Stability against breakup of charges (−2, −2, +3, +3, −2) of masses (5, 5, 3, 3, 1) in a plane

Five point charges move in a continuous plane, with H = Σ pᵢ²/2mᵢ + Σᵢ<ⱼ qᵢqⱼ/rᵢⱼ and ħ = 1. Particles 1 to 5 have charges −2, −2, +3, +3, −2 and masses 5, 5, 3, 3, 1. E is the bottom of the spectrum, at zero total momentum, with identical particles symmetric in space. Labels such as 13 name groups of particles. Is there a bound state, and by how much?

All bounds are rounded outwards (lower ones down, upper ones up). Percentages come from the printed numbers and, except the first trial function's, are rounded down.

By the HVZ theorem the continuum starts at the lowest breakup into two fragments. A trial energy proves binding only against lower bounds on those. A fragment with no attraction counts as 0, and a pair with attraction −g/r and ν = 1/mᵢ + 1/mⱼ has −2g²/ν. Triples are bounded below by a verified local energy (Barta) or by their pairs, and quadruples by a splitting into triples. Upper bounds come from Gaussians or from their own breakups. Rounded outwards:
13, 14, 23, 24: g = 6, ν = 8/15, energy −135
35, 45: g = 6, ν = 4/3, energy −54
123, 124: [−187.25, −186.05], at least 37% below its pair 13
134, 234: [−135.26, −135.00], not shown to be below its pair 13
135, 145, 235, 245: [−144.97, −144.25], at least 6.8% below its pair 13
345: [−54.10, −54.00], not shown to be below its pair 35
1234: [−340.48, −284.14]
1235, 1245: [−191.70, −186.05]
1345, 2345: [−225.26, −194.28]

The breakups, up to symmetry, are:
fragments | their charges | energy
1234 + 5 | +2, −2 | [−340.48, −284.14]
135 + 24 | −1, +1 | [−279.97, −279.25]
123 + 45 | −1, +1 | [−241.25, −240.05]
1345 + 2 | +2, −2 | [−225.26, −194.28]
1235 + 4 | −3, +3 | [−191.70, −186.05]
134 + 25 | +4, −4 | [−135.26, −135.00]
345 + 12 | +4, −4 | [−54.10, −54.00]
125 + 34 | −6, +6 | 0
The lowest is 1234 + 5. If the lowest breakup has oppositely charged fragments, their 1/r tail binds them. Here every breakup is of that type. So the system is bound whatever a trial function gives.

A first trial function is exp(−Σ aᵢⱼrᵢⱼ²), with a₁₃ = a₁₄ = a₂₃ = a₂₄ = 74, a₃₅ = a₄₅ = 8.1 and the rest zero. Its kinetic energy is Σaν ≈ (4 × 74 × 8/15 + 2 × 8.1 × 4/3) ≈ 179. Each ⟨1/r⟩ is √(2π/Ω), where Ω is the pair's resistance in a network of conductances aᵢⱼ: Ω₁₂ = 0.01351, Ω₁₃ = Ω₁₄ = Ω₂₃ = Ω₂₄ = 0.009960, Ω₁₅ = Ω₂₅ = 0.06849, Ω₃₄ = 0.01281, Ω₃₅ = Ω₄₅ = 0.06493. The potential energy is 4 × 21.57 − 24 × 25.12 + 8 × 9.578 + 9 × 22.15 − 12 × 9.837 ≈ −359. The total, about −180, is 47% short of −340.48.

Sums of such Gaussians, symmetrized and with every aᵢⱼ locally optimized as a random search adds terms, under a growing cap on their widths, give in ball arithmetic the upper bounds U. Margins are relative, and rounded down.
Gaussians | U | margin below −340.48 | below −284.14 (no proof) | seconds
1 | −250 | −26.6% | −12.1% | 0.03
4 | −293 | −14.0% | 3.11% | 0.1
12 | −310 | −8.96% | 9.10% | 0.8
35 | −315.12 | −7.45% | 10.9% | 2.4
100 | −316.06 | −7.18% | 11.2% | 8.1
300 | −316.20 | −7.14% | 11.2% | 38

The system is bound, as argued above. But U doesn't get below −340.48, so no least binding energy is proved. A separate splitting of H into triples gives E ≥ −421.1, so the binding energy is at most 137.

In the last trial state (⟨1/r⟩ is rounded so as to raise the energy, and ⟨r⟩ is uncertified):
pairs | qᵢqⱼ | ⟨1/r⟩ | ⟨r⟩ | ⟨r⟩ of the pair alone
12 | +4 | 21.092 | 0.0751 | –
13, 14, 23, 24 | −6 | 33.290 | 0.0632 | 0.0444
15, 25 | +4 | 11.592 | 0.146 | –
34 | +9 | 16.943 | 0.0876 | –
35, 45 | −6 | 13.584 | 0.142 | 0.111